Two strictly correlated electrons in an exponential dot with an exponential core

In the continuous plane, two electrons have a density ρ that is the sum of a part ∝ exp(−2r), holding 0.5, and a part ∝ exp(−r), holding 1.5. Pairs at distance d repel with w = 1/d. V is the least mean repulsion of any plan, a joint distribution of the two positions with density ρ.

Bounds on the repulsion are rounded outwards (lower ones down, upper ones up). Gaps come from the printed numbers.

The distance is at most r₁ + r₂, with equality on opposite sides of the centre. Its mean is therefore at most ∫rρ = 0.5·1 + 1.5·2 = 3.5, and as w is falling and convex, V ≥ w(∫rρ) ≥ 0.285. Placing the second electron at −r₁ gives V ≤ ∫ρ/(4r) ≤ 0.625. Convexity also makes it best to match small radii with large ones, since swapping partners brings two distances closer together whenever one pair has both larger radii. With N(r) the mean number within r, the optimal plan has N(r₁) = t and N(r₂) = 2 − t, for t uniform in (0, 1). The two radii meet at r = 1.40.

To bound its energy, cut t into K equal slices. Since w is convex, a pair's mean repulsion in a slice is at least w at its mean distance (Jensen), and at most the chord of w there, drawn across all distances that the positions' ranges allow (w at the least, if they are unbounded). For K = 5, with the chords from unrounded radii:
t | inner radius | outer radius | mean distance | repulsion ≥ | ≤
0 to 0.2 | 0 to 0.416 | 3.55 to ∞ | 0.262 + 4.76 | 0.199 | 0.282
0.2 to 0.4 | 0.416 to 0.656 | 2.66 to 3.55 | 0.538 + 3.05 | 0.278 | 0.286
0.4 to 0.6 | 0.656 to 0.888 | 2.12 to 2.66 | 0.772 + 2.37 | 0.318 | 0.323
0.6 to 0.8 | 0.888 to 1.13 | 1.72 to 2.12 | 1.01 + 1.91 | 0.342 | 0.347
0.8 to 1 | 1.13 to 1.40 | 1.40 to 1.72 | 1.27 + 1.56 | 0.353 | 0.358

Averaging over the slices, with the last upper bound standing for V in gap/V:
K | V ≥ | V ≤ | gap/V | time
1 | 0.285 | 0.712 | 142% | <0.01 s
2 | 0.294 | 0.397 | 34% | 0.01 s
5 | 0.2980 | 0.3192 | 7.1% | 0.01 s
20 | 0.29983 | 0.30213 | 0.77% | 0.04 s
100 | 0.300037 | 0.300265 | 0.076% | 0.1 s
500 | 0.3000571 | 0.3000844 | 0.0091% | 0.7 s

The dual certificate is the Kantorovich potential u, with u′(r) = w′(r + f), where f is the partner's radius, and u(∞) = 0. Then u(r₁) + u(r₂) − w(d) is greatest on the plan, where it equals 0.596, so V = ∫ρu − 0.596. Uncertified values:
r | N(r) | f | w(r + f) | u(r) | u(f)
0.079 | 0.010 | 7.10 | 0.139 | 0.595 | 0.140
0.19 | 0.052 | 5.19 | 0.186 | 0.592 | 0.190
0.35 | 0.151 | 3.90 | 0.235 | 0.585 | 0.247
0.54 | 0.301 | 3.03 | 0.280 | 0.572 | 0.304
0.71 | 0.446 | 2.514 | 0.310 | 0.557 | 0.349
0.89 | 0.601 | 2.116 | 0.333 | 0.539 | 0.390
1.1 | 0.774 | 1.769 | 0.349 | 0.514 | 0.431
1.3 | 0.926 | 1.52 | 0.355 | 0.489 | 0.462
1.5 | 1.064 | 1.314 | 0.355 | 0.464 | 0.488
1.9 | 1.296 | 1.013 | 0.343 | 0.415 | 0.525
2.7 | 1.613 | 0.642 | 0.299 | 0.332 | 0.564
3.9 | 1.849 | 0.350 | 0.235 | 0.247 | 0.585